Lowest level of a hexomino with repulsive and attractive walls

A · · · ·
B C D E F

In the union of these 6 unit squares, a particle has the energy ∫|∇ψ|² + ∮αψ², so that ∂ψ/∂n + αψ = 0 on the boundary. Here α = −1 along the right of F; and α = 5 on every other wall. Bound the lowest eigenvalue λ, in the continuum, and decide its sign. Which shared edges matter most to the lower bound?

Bounds are rounded outwards (lower ones down, upper ones up). Gaps and losses come from the printed numbers.

A constant ψ gives λ ≤ (5×13 − 1×1)/6 = 32/3. Along a straight run of squares, the energy per unit probability is at least the lowest level of an interval with the same length and end coefficients.

direction | runs | length | α at the ends | level ≥
along x | A | 1 | 5, 5 | 5.2187
along x | BCDEF | 5 | −1, 5 | −0.9999
along y | AB | 2 | 5, 5 | 1.7261
along y | C, D, E, F | 1 | 5, 5 | 5.2187

No square's two runs are cheaper than B's, so slicing gives λ ≥ 0.7262.

From above, try a piecewise bilinear ψ with these corner values:

 0  0  ·  ·  ·  ·
 2  3  2  3  7 19
 0  2  2  3  7 19

Summed over A to F, ∫|∇ψ|² = (40 + 28 + 4 + 6 + 96 + 864)/6 = 173 and ∫ψ² = (76 + 124 + 184 + 228 + 948 + 6516)/36 = 673/3. The integral of ψ² is 361 where α = −1 and 1334/3 where α = 5. So λ ≤ 6106/673 ≤ 9.073.

Hersch's method gives each shared edge its own number p, and adds p∫ψ² over that edge to the energy on one side and −p∫ψ² on the other, which changes nothing in total. Each square then separates into intervals with these Robin coefficients at their ends (α at walls), and λ is at least the lowest square's level. The table gives each interval's two coefficients and its ground state, with rounded constants and coordinates measured within the square, and adds up the exact levels, each rounded down.

square | x ends: ground state | y ends: ground state | level ≥
A | (5, 5): sin(2.28x + 0.43) | (−1.198, 5): sinh(0.999(1−y) + 0.20) | 5.2187 − 0.9990 = 4.2197
B | (5, −0.418): sin(0.973x + 0.19) | (5, 1.198): sin(1.81y + 0.35) | 0.9463 + 3.2714 = 4.2177
C | (0.418, −0.895): cosh(1.00x + 0.45) | (5, 5): sin(2.28y + 0.43) | −1.0005 + 5.2187 = 4.2182
D | (0.895, −0.985): cosh(1.00x + 1.4) | (5, 5): sin(2.28y + 0.43) | −0.9998 + 5.2187 = 4.2189
E | (0.985, −0.998): cosh(1.00x + 2.4) | (5, 5): sin(2.28y + 0.43) | −1.0001 + 5.2187 = 4.2186
F | (0.998, −1): cosh(1.00x + 3.4) | (5, 5): sin(2.28y + 0.43) | −1.0007 + 5.2187 = 4.2180

Hence λ ≥ 4.2177, set by B. Subdividing tightens this. Each row below uses the optimal p on its grid for the lower bound, and Rayleigh–Ritz with piecewise biquadratic functions for the upper one. The best trial state's kinetic energy is 3.62. Graded parts grow as 1:3:5:… from both ends.

parts per side | numbers p | functions | lower | upper | gap/kinetic energy | time
1 | 5 | 39 | 4.2181 | 4.2288 | 0.30% | 8 ms
2 equal | 34 | 125 | 4.2182 | 4.2237 | 0.15% | 20 ms
4 graded | 164 | 441 | 4.21837 | 4.21919 | 0.023% | 30 ms
8 graded | 712 | 1649 | 4.218399 | 4.218452 | 0.0015% | 60 ms
16 graded | 2960 | 6369 | 4.2184047 | 4.2184096 | 0.00014% | 0.2 s

The attraction is too weak to pull λ below zero, which slicing is the first to prove.

The undivided squares give 4.218 with optimal p. Here one edge at a time is held at p = 0, a plain Neumann cut, and the others are re-optimized.

edge | size of its best p | λ ≥ | loss
E–F | 1.00 | 3.779 | 0.439
D–E | 0.99 | 4.152 | 0.066
C–D | 0.90 | 4.209 | 0.009
A–B | 1.20 | 4.214 | 0.004
B–C | 0.42 | 4.217 | 0.001

The largest p, 1.20 at A–B, isn't the most needed: its two squares hold <0.1% of the best trial state, and those of E–F hold 98%.